Bottom of the lowest band, from local energies, in a body-centred tetragonal lattice with space group I4̄c2

A particle in the infinite continuum has H = −∇² + V, where

V = −0.8 C₁ + C₂
C₁ = sin 2x sin y cos z − sin x sin 2y cos z
C₂ = sin 2x sin y sin z + sin x sin 2y sin z

The coordinates are the phases bᵢ·r of the conventional cell's reciprocal basis, so ∇² = ∂x² + ∂y² + 1.5∂z², with energies in units of ħ²b₁²/2m. Reciprocal vectors G = (h, j, l) have integer entries with h + j + l even, and |G|² = h² + j² + 1.5l². Bound the least energy E₀, which is measured from V's mean.

Bounds are rounded outwards (lower ones down, upper ones up). Percentages come from the printed numbers.

Term by term V ≥ −(0.8×2 + 1×2) = −3.6, and subdividing the cell proves V ≥ v = −1.54. To improve on E₀ ≥ −1.54, write H = (∇ + ∇S)†·(∇ + ∇S) + ε, with S real and periodic. Here ε = V + ∇²S − |∇S|² is the local energy of exp(−S). The first term is nonnegative and annihilates exp(−S), so min ε ≤ E₀ ≤ max ε (Barta).

Build S from C₁ and C₂. Each symmetrized wave C below has −∇²C = tC, so its coefficient in ∇Cᵢ·∇Cⱼ is that in CᵢCⱼ times (tᵢ + tⱼ − t)/2.

wave | t | size at most
C₁ | 6.5 | 2
C₂ | 6.5 | 2
C₃ = cos x cos y | 2 | 1
C₄ = cos 2x + cos 2y | 4 | 2
C₅ = cos 2z | 6 | 1
C₆ = cos x cos y cos 2z | 8 | 1
C₇ = cos 3x cos y + cos x cos 3y | 10 | 2
C₈ = cos 2x cos 2z + cos 2y cos 2z | 10 | 2
C₉ = cos 2x sin 2z − cos 2y sin 2z | 10 | 2
C₁₀ = cos 4x + cos 4y | 16 | 2
C₁₁ = cos 3x cos y cos 2z + cos x cos 3y cos 2z | 16 | 2
C₁₂ = cos 3x cos 3y | 18 | 1
C₁₃ = cos 4x cos 2y + cos 2x cos 4y | 20 | 2
C₁₄ = cos 4x cos 2z + cos 4y cos 2z | 22 | 2
C₁₅ = cos 4x sin 2z − cos 4y sin 2z | 22 | 2
C₁₆ = cos 3x cos 3y cos 2z | 24 | 1
C₁₇ = cos 4x cos 2y cos 2z + cos 2x cos 4y cos 2z | 26 | 2
C₁₈ = cos 4x cos 2y sin 2z − cos 2x cos 4y sin 2z | 26 | 2

C₁² = 1/4 − (1/4) C₃ − (1/8) C₄ + (1/4) C₅ − (1/4) C₆ + (1/4) C₇ − (1/8) C₈ − (1/8) C₁₀ + (1/4) C₁₁ − (1/4) C₁₂ + (1/8) C₁₃ − (1/8) C₁₄ − (1/4) C₁₆ + (1/8) C₁₇, so |∇C₁|² = 13/8 − (11/8) C₃ − (9/16) C₄ + (7/8) C₅ − (5/8) C₆ + (3/8) C₇ − (3/16) C₈ + (3/16) C₁₀ − (3/8) C₁₁ + (5/8) C₁₂ − (7/16) C₁₃ + (9/16) C₁₄ + (11/8) C₁₆ − (13/16) C₁₇
C₁C₂ = (1/8) C₉ − (1/8) C₁₅ + (1/8) C₁₈, so ∇C₁·∇C₂ = (3/16) C₉ + (9/16) C₁₅ − (13/16) C₁₈
C₂² = 1/4 + (1/4) C₃ − (1/8) C₄ − (1/4) C₅ − (1/4) C₆ − (1/4) C₇ + (1/8) C₈ − (1/8) C₁₀ + (1/4) C₁₁ + (1/4) C₁₂ + (1/8) C₁₃ + (1/8) C₁₄ − (1/4) C₁₆ − (1/8) C₁₇, so |∇C₂|² = 13/8 + (11/8) C₃ − (9/16) C₄ − (7/8) C₅ − (5/8) C₆ − (3/8) C₇ + (3/16) C₈ + (3/16) C₁₀ − (3/8) C₁₁ − (5/8) C₁₂ − (7/16) C₁₃ − (9/16) C₁₄ + (11/8) C₁₆ + (13/16) C₁₇

For S = s₁C₁ + s₂C₂, ε has mean −1.625 s₁² − 1.625 s₂², and its terms include C₁ times −0.8 − 6.5 s₁ and C₂ times 1 − 6.5 s₂.

The coefficients −8/65 and 2/13 would make ∇²S cancel V. Tuned for a term-by-term estimate, S = −0.12 C₁ + 0.15 C₂ gives
ε = −0.0599625 − 0.02 C₁ + 0.025 C₂ − 0.0111375 C₃ + 0.02075625 C₄ + 0.0070875 C₅ + 0.0230625 C₆ + 0.0030375 C₇ − 0.00151875 C₈ + 0.00675 C₉ − 0.00691875 C₁₀ + 0.0138375 C₁₁ + 0.0050625 C₁₂ + 0.01614375 C₁₃ + 0.00455625 C₁₄ + 0.02025 C₁₅ − 0.0507375 C₁₆ − 0.00658125 C₁₇ − 0.02925 C₁₈.
The waves add up to at most 0.44629 in size, so E₀ ≥ −0.5063.

At (π/2, π/2, π/2), ε ≈ −0.1800, and subdivision proves −0.1820 ≤ ε ≤ 0.039 everywhere.

Since min ε is concave in S, it can be maximized numerically, and then proved by subdivision. The listed waves join S in order of their terms' sizes in the last ε above. The shortfall is measured from the upper end of −0.06308 ≤ E₀ ≤ −0.06307, which Ritz's method and a Schur complement give in 541 fully symmetric functions (the ground state is positive, so it has that symmetry).

waves in S | rounded coefficients of C₁, C₂ | E₀ ≥ | relative shortfall | time
C₁ and C₂ | −0.11, 0.15 | −0.1797 | 185% | 0.2 s
+ C₁₆, C₁₈ | −0.12, 0.15 | −0.1793 | 184% (little gain) | 0.3 s
+ C₄, C₁₃, C₁₅ | −0.12, 0.15 | −0.1094 | 73% | 2.3 s
+ C₆, C₉, C₁₀, C₁₁, C₁₇ | −0.12, 0.15 | −0.0815 | 29% | 0.7 s
+ C₃, C₅, C₇, C₈, C₁₂, C₁₄ | −0.12, 0.15 | −0.0700 | 11% | 0.8 s
+ 18 more from the previous row's ε | −0.12, 0.15 | −0.0649 | 2.9% | 1.8 s

Add one wave to C₁ and C₂ and optimize again, for six of the 16 others. C₄ with a rounded coefficient of 0.0014 gives E₀ ≥ −0.1683 (removing 9.8% of the shortfall) and C₁₃ with 0.00092 gives −0.1566 (20%). C₁₁, C₁₅, C₁₆ and C₁₈ each remove little or nothing.

Second-order perturbation theory gives −0.8²×(1/4)/6.5 − 1²×(1/4)/6.5 ≈ −0.06308, which is inside the certified interval.